Anticommutation bounds for the XY model in a field on a pair of 6-rings joined through a linking site

With Pauli matrices X, Y, Z on 13 sites, H is the sum of
4XᵢXⱼ − 2YᵢYⱼ on i–j = 1–2, 1–6, 1–13, 2–3, 3–4, 4–5, 5–6, 7–8, 7–12, 7–13, 8–9, 9–10, 10–11, 11–12
−Zᵢ on every site
Bound its lowest eigenvalue E₀.

Bounds, including those on the stars' eigenvalues, are rounded outwards (lower ones down, upper ones up). Percentages come from the printed bounds.

The 41 terms alone give E₀ ≥ −14×4 − 14×2 − 13×1 = −97. If strings P anticommute in pairs, (Σ cP)² = Σ c². Split H into such groups, and add up their minima:
  4X₁X₂ − 2Y₁Y₆ − Z₁ ≥ −√21
  −2Y₁Y₂ + 4X₂X₃ − Z₂ ≥ −√21
  4X₁X₆ − 2Y₅Y₆ − Z₆ ≥ −√21
  4X₁X₁₃ − 2Y₇Y₁₃ ≥ −√20
  −2Y₁Y₁₃ + 4X₇X₁₃ − Z₁₃ ≥ −√21
  −2Y₂Y₃ + 4X₃X₄ − Z₃ ≥ −√21
  −2Y₃Y₄ + 4X₄X₅ − Z₄ ≥ −√21
  −2Y₄Y₅ + 4X₅X₆ − Z₅ ≥ −√21
  4X₇X₈ − 2Y₇Y₁₂ − Z₇ ≥ −√21
  −2Y₇Y₈ + 4X₈X₉ − Z₈ ≥ −√21
  4X₇X₁₂ − 2Y₁₁Y₁₂ − Z₁₂ ≥ −√21
  −2Y₈Y₉ + 4X₉X₁₀ − Z₉ ≥ −√21
  −2Y₉Y₁₀ + 4X₁₀X₁₁ − Z₁₀ ≥ −√21
  −2Y₁₀Y₁₁ + 4X₁₁X₁₂ − Z₁₁ ≥ −√21
So E₀ ≥ −13×√21 − √20 ≥ −64.046.

Or split H into stars, each with the field on a site and half of each of its bonds. Their lowest eigenvalues are at least −6.541 for {1,7} and −4.583 for {2…6,8…13}, so E₀ ≥ −63.495.

From above, take a stabilizer state with X₁X₂ = X₁X₆ = X₁X₁₃ = X₂X₃ = X₃X₄ = X₄X₅ = X₇X₈ = X₇X₁₂ = X₇X₁₃ = X₈X₉ = X₉X₁₀ = X₁₀X₁₁ = −1. Then X₅X₆ = X₁X₂·X₁X₆·X₂X₃·X₃X₄·X₄X₅ = −1 and X₁₁X₁₂ = X₇X₈·X₇X₁₂·X₈X₉·X₉X₁₀·X₁₀X₁₁ = −1. The other 27 terms average 0, as each anticommutes with one of these (Y₁Y₂ with X₁X₆, Y₁Y₆ with X₁X₂, Y₁Y₁₃ with X₁X₂, Y₂Y₃ with X₁X₂, Y₃Y₄ with X₂X₃, Y₄Y₅ with X₃X₄, Y₅Y₆ with X₁X₆, Y₇Y₈ with X₇X₁₂, …). So E₀ ≤ −14×4 = −56.

A Lanczos vector on 8192 states certifies E₀ ≤ −60.10272. Relative to that upper bound, the groups are 6.6% off, the stars 5.6% and the stabilizer state 6.8%. A moment bound minimizes ⟨H⟩ requiring only ⟨O†O⟩ ≥ 0, for O in the span of 1 and:
  the 39 single Paulis (74 moments after symmetry): E₀ ≥ −84.001, 40% off
  the 41 terms, knowing only which anticommute (Lovász): E₀ ≥ −63.947, 6.4% off
  the terms, with their true products (176 moments): E₀ ≥ −63.883, 6.3% off
  + all strings on a site or bond (597 moments, 0.5 s): E₀ ≥ −61.100, 1.7% off
  + products of touching terms (1112 moments, 1 s): E₀ ≥ −60.301, 0.33% off

Uncertified means of each type of term:
term | Lovász | last relaxation | a ground state
XX | −0.876 | −0.907 | −0.914
YY | 0.438 | 0.262 | 0.244
Z | 0.204 | 0.168 | 0.161